Lehmann's bounds on two ¹Σ⁺ levels of HeH₃³⁺ (line, R = 1 bohr)

Two electrons move in the continuum around fixed nuclei: He, H(1), H(2) and H(3) lie on a line in that order, with spacing R, where R = 1. In atomic units Ĥ = h₁ + h₂ + 1/r₁₂, with h = −∇²/2 − 2/r_He − 1/r_H(1) − 1/r_H(2) − 1/r_H(3). Energies omit the nuclear repulsion, 2·1/1 + 2/1 + 1/2 + 2/2 + 2/3 ≈ 6.167. The point group is C∞v, of whose rotations about the z axis only multiples of 45° are used to sort the states. In the sector ¹Σ⁺ (totally symmetric), the levels are E₀ ≤ E₁ ≤ …, with each multiplet counted once. Enclose the lowest few together.

Energy bounds are rounded outwards (lower ones and ρ down, upper ones up), and certified gaps are rounded up. The height above E₀ and its percentage come from the printed bounds.

The states of h below −0.551 are counted by the eigenvalues above 1 of its Birman–Schwinger kernel. Expanding that in 2024 Sturmians, with a bound on the rest, shows that eigenvalue number 32 is at most 0.977, so there are only 31: 11×σ + 6×π + 3×δ + φ. Gaussian orbitals |i⟩ approximate those, and 3×π + 5×σ + δ more allow for correlation. Bounds on their residuals prove h ≥ Σ eᵢ|i⟩⟨i| − 0.551(1 − P), where P projects on all 44. These are the main ones used below, with their radius about the centre of charge, their mean inverse distance from each kind of centre (which shows where they sit) and their e:

orbital | √⟨r²⟩ | ⟨1/r_He⟩ | ⟨1/r_H(1)⟩ | ⟨1/r_H(2)⟩ | ⟨1/r_H(3)⟩ | e
1σ | 1.19 | 1.76 | 1.31 | 0.69 | 0.41 | −4.017
2σ | 1.37 | 0.87 | 0.91 | 1.31 | 0.87 | −3.050
3σ | 1.86 | 0.72 | 0.90 | 0.78 | 1.00 | −2.064
4σ | 2.5 | 0.60 | 0.54 | 0.44 | 0.36 | −1.534
5σ | 2.9 | 0.46 | 0.47 | 0.60 | 0.46 | −1.316

Without repulsion a configuration has its bare energy, the sum of its e. A state with an electron outside P is only known to lie above −4.017 − 0.551 = −4.568, a ceiling on every bound from these orbitals. Bazley's projection restores part of the repulsion: by Cauchy–Schwarz, 1/r₁₂ is at least the operator that is (Q r₁₂ Q)⁻¹ on a set Q of configurations and 0 elsewhere, so that replacement lowers every level.

Alone in Q, a configuration is lifted by 1/⟨r₁₂⟩, which is less than its true ⟨1/r₁₂⟩, while the others stay at their bare energies. The lowest few are:

sector | configuration | bare | ⟨r₁₂⟩ | bare + 1/⟨r₁₂⟩ | ⟨1/r₁₂⟩
¹Σ⁺ | (1σ)² | −4.017 − 4.017 = −8.034 | 1.156 | −7.17 | 1.17
¹Σ⁺ | 1σ 2σ | −4.017 − 3.050 = −7.067 | 1.585 | −6.44 | 0.914
¹Σ⁺ | (2σ)² | −3.050 − 3.050 = −6.100 | 1.649 | −5.49 | 0.860
¹Σ⁺ | 1σ 3σ | −4.017 − 2.064 = −6.081 | 2.101 | −5.61 | 0.758
¹Σ⁺ | 1σ 4σ | −4.017 − 1.534 = −5.551 | 2.385 | −5.13 | 0.562
¹Σ⁺ | 1σ 5σ | −4.017 − 1.316 = −5.333 | 2.905 | −4.99 | 0.471
¹Σ⁺ | 2σ 3σ | −3.050 − 2.064 = −5.114 | 1.610 | −4.49 | 0.860

That projection supplies a ρ ≤ Eₙ. Take the lowest n Ritz functions ψ of K correlated Gaussians, with upper bounds λ and residuals r = (Ĥ − λ)ψ. If their matrix of (Ĥ − x)(Ĥ − ρ) has k negative eigenvalues, then at least k levels lie between x and ρ, so Eₙ₋ₖ > x. That is Lehmann's bound. Even with half its kinetic energy, h is certified to stay above −6.5. So with T the electrons' kinetic energy and any s > 0, Ĥ + c ≥ (T + s)/2 for c = 13 + s/2. Dividing the product by Ĥ + c gives a weighted bound, in which (ρ + c)μ takes the place of ‖r‖² when x is near λ, for a certified μ ≥ 2⟨r|(T + s)⁻¹|r⟩. For comparison, "one by one" estimates the gap from applying that to single functions from the top down, each taking as its ρ the better of the result for the level above and Bazley's bound on it.

¹Σ⁺ has 16·17/2 (σ⊗σ) + 9·10/2 (π⊗π) + 4·5/2 (δ⊗δ) + 1·2/2 (φ⊗φ) = 192 configurations. With Q made from the lowest orbitals:

orbitals | size of Q | E₀ ≥ | E₁ ≥ | E₂ ≥
1 | 1 | −7.169 | −7.067 | −6.100
2 | 3 | −7.152 | −6.379 | −6.081
3 | 6 | −7.141 | −6.356 | −5.551
5 | 7 | −7.135 | −6.356 | −5.551
8 | 13 | −7.120 | −6.346 | −5.523
13 | 22 | −7.115 | −6.340 | −5.511
18 | 47 | −7.109 | −6.333 | −5.491
31 | 94 | −7.105 | −6.329 | −5.482
37 | 134 | −7.081 | −6.309 | −5.469
44 | 192 | −7.057 | −6.287 | −5.434

Take n = 2, ρ = −5.434, s = 2 and c = 14. In brackets is each Ritz value's gap to its weighted lower bound, with both rounded outwards:

K | λ₀ | λ₁ | seconds
8 | −6.942 (1.148) | −6.120 (1.422) | 0.2
16 | −6.988 (0.295) | −6.214 (0.662) | 0.3
32 | −7.006 (0.070) | −6.236 (0.180) | 0.6
64 | −7.0109 (0.0099) | −6.242 (0.036) | 1.7
128 | −7.0115 (0.0014) | −6.2441 (0.0039) | 5.9
256 | −7.01161 (0.00015) | −6.24429 (0.00040) | 23

At K = 256, the certified gaps compare with the estimates from the matrix's diagonal alone:

level | ‖r‖²/(ρ − λ) | unweighted gap | μ(ρ + c)/(ρ − λ) | weighted gap | one by one
E₀ | 0.169/1.57761 ≈ 0.11 | 0.11 | 2.50×10⁻⁵·8.566/1.57761 ≈ 0.00014 | 0.00015 | 0.00025
E₁ | 0.180/0.81029 ≈ 0.22 | 0.23 | 3.67×10⁻⁵·8.566/0.81029 ≈ 0.00039 | 0.00040 | 0.00039

level | leading configurations (uncertified) | best enclosure | height above E₀
E₀ | (1σ)² 90%, 1σ 2σ 7% | [−7.01176, −7.01161] | —
E₁ | 1σ 2σ 81%, 1σ 3σ 8% | [−6.24469, −6.24429] | [0.76692, 0.76747] (±0.036%)